Stability against breakup of a biexciton with hole masses 2 and 1.5 and electron masses 1.5 and 1

Four point charges move in continuous three-dimensional space, with H = Σ pᵢ²/2mᵢ + Σᵢ<ⱼ qᵢqⱼ/rᵢⱼ and ħ = 1. Particles 1 to 4 have charges +1, +1, −1, −1 and masses 2, 1.5, 1.5, 1. E is the bottom of the spectrum, at zero total momentum. Labels such as 13 name groups of particles. Is there a bound state, and by how much?

All bounds are rounded outwards (lower ones down, upper ones up), with T and the required −V rounded up. Percentages come from the printed numbers and, except the first trial function's, are rounded down.

By the HVZ theorem the continuum starts at the lowest breakup into two fragments. A trial energy proves binding only against lower bounds on those. A fragment with no attraction counts as 0, and a pair with attraction −g/r and ν = 1/mᵢ + 1/mⱼ has −g²/(2ν). Triples are bounded below by a verified local energy (Barta) or by their pairs. Upper bounds come from Gaussians or from their own breakups. Rounded outwards:
13: g = 1, ν = 7/6, energy [−0.42858, −0.42857]
14: g = 1, ν = 1.5, energy [−0.33334, −0.33333]
23: g = 1, ν = 4/3, energy −0.375
24: g = 1, ν = 5/3, energy −0.3
123: [−0.43419, −0.43089], at least 0.53% below its pair 13
124: [−0.34054, −0.33828], at least 1.4% below its pair 14
134: [−0.42934, −0.42857], not shown to be below its pair 13
234: [−0.37618, −0.37500], not shown to be below its pair 23

The breakups are:
fragments | their charges | energy
13 + 24 | 0, 0 | [−0.72858, −0.72857]
14 + 23 | 0, 0 | [−0.70834, −0.70833]
123 + 4 | +1, −1 | [−0.43419, −0.43089]
134 + 2 | −1, +1 | [−0.42934, −0.42857]
234 + 1 | −1, +1 | [−0.37618, −0.37500]
124 + 3 | +1, −1 | [−0.34054, −0.33828]
12 + 34 | +2, −2 | 0
The lowest is 13 + 24.

A first trial function is exp(−Σ aᵢⱼrᵢⱼ²), with a₁₃ = 0.21, a₁₄ = 8.5×10⁻⁴, a₂₃ = 0.0011, a₂₄ = 0.10 and the rest zero. Its kinetic energy is (3/2)Σaν ≈ (3/2)(0.21 × 7/6 + 8.5×10⁻⁴ × 1.5 + 0.0011 × 4/3 + 0.10 × 5/3) ≈ 0.622. Each ⟨1/r⟩ is √(8/(πΩ)), where Ω is the pair's resistance in a network of conductances aᵢⱼ: Ω₁₂ = 516.2, Ω₁₃ = 4.751, Ω₁₄ = 517.5, Ω₂₃ = 515.6, Ω₂₄ = 9.952, Ω₃₄ = 516.9. The potential energy is 0.07024 − 0.7321 − 0.07015 − 0.07028 − 0.5058 + 0.07019 ≈ −1.238. The total, about −0.616, is 15% short of −0.72858.

Sums of such Gaussians, with every aᵢⱼ locally optimized as a random search adds terms, under a growing cap on their widths, give in ball arithmetic the upper bounds U. Margins are relative, and rounded down.
Gaussians | U | margin below −0.72858 | seconds
1 | −0.613 | −15.9% | 0.04
3 | −0.702 | −3.65% | 0.2
8 | −0.721 | −1.05% | 0.4
20 | −0.73542 | 0.938% | 0.9
60 | −0.74283 | 1.95% | 2.0
200 | −0.74370 | 2.07% | 8.5
With one Gaussian, this search didn't improve on the function above.

U first passes −0.72858 with 20 Gaussians. The system is bound, by at least 0.0151. A separate splitting of H into triples gives E ≥ −0.8341, so the binding energy is at most 0.106.

In the last trial state (⟨1/r⟩ is rounded so as to raise the energy, and ⟨r⟩ is uncertified):
pairs | qᵢqⱼ | ⟨1/r⟩ | ⟨r⟩ | ⟨r⟩ of the pair alone
12 | +1 | 0.31597 | 4.25 | –
13 | −1 | 0.67923 | 2.45 | 1.75
14 | −1 | 0.44563 | 3.74 | 2.25
23 | −1 | 0.48388 | 3.57 | 2.00
24 | −1 | 0.50187 | 3.07 | 2.50
34 | +1 | 0.30726 | 4.41 | –
Its potential energy is thus V ≤ −1.4873, and its kinetic energy is found to be T ≤ 0.32683/m₁ + 0.22922/m₂ + 0.34170/m₃ + 0.19969/m₄. For other masses the same state, best dilated, gives E ≤ −V²/(4T). That proves binding if it's below each breakup whose fragments don't have opposite charges, since a 1/r tail binds any that do. For example:
change | T | E ≤ | those breakups ≥ | verdict
m₁ × 0.8 | 0.78458 | −0.7048 | −0.6871 (13 + 24) | bound
m₁ × 1.25 | 0.71104 | −0.7777 | −0.7688 (13 + 24) | bound
m₂ × 0.8 | 0.78193 | −0.7072 | −0.7013 (13 + 24) | bound
m₂ × 1.25 | 0.71316 | −0.7754 | −0.7547 (13 + 24) | bound
m₃ × 0.8 | 0.80067 | −0.6906 | −0.6750 (13 + 24) | bound
m₃ × 1.25 | 0.69816 | −0.7921 | −0.7839 (13 + 24) | bound
m₄ × 0.8 | 0.79365 | −0.6968 | −0.6895 (13 + 24) | bound
m₄ × 1.25 | 0.70379 | −0.7857 | −0.7695 (13 + 24) | bound
At the original masses it's enough that −V ≥ 1.4723 > √(4 × 0.74372 × 0.72858). The repulsions add up to at most 0.6233 and can only raise thresholds, so they could all be 2.4% stronger.

Suppose that only one level of the trial state's symmetry lay below ρ = −0.72858, which isn't proved. With the state's variance of 0.0260 and ρ − U ≥ 0.0151, Temple's inequality would give E ≥ −0.743701 − 0.0260/0.0151 ≥ −2.47, no better than −0.8341. A further calculation, which weights the residual by the inverse kinetic energy (Lehmann and Goerisch), would give −0.74901. Without the hypothesis, this shows only that some level lies between that value and ρ.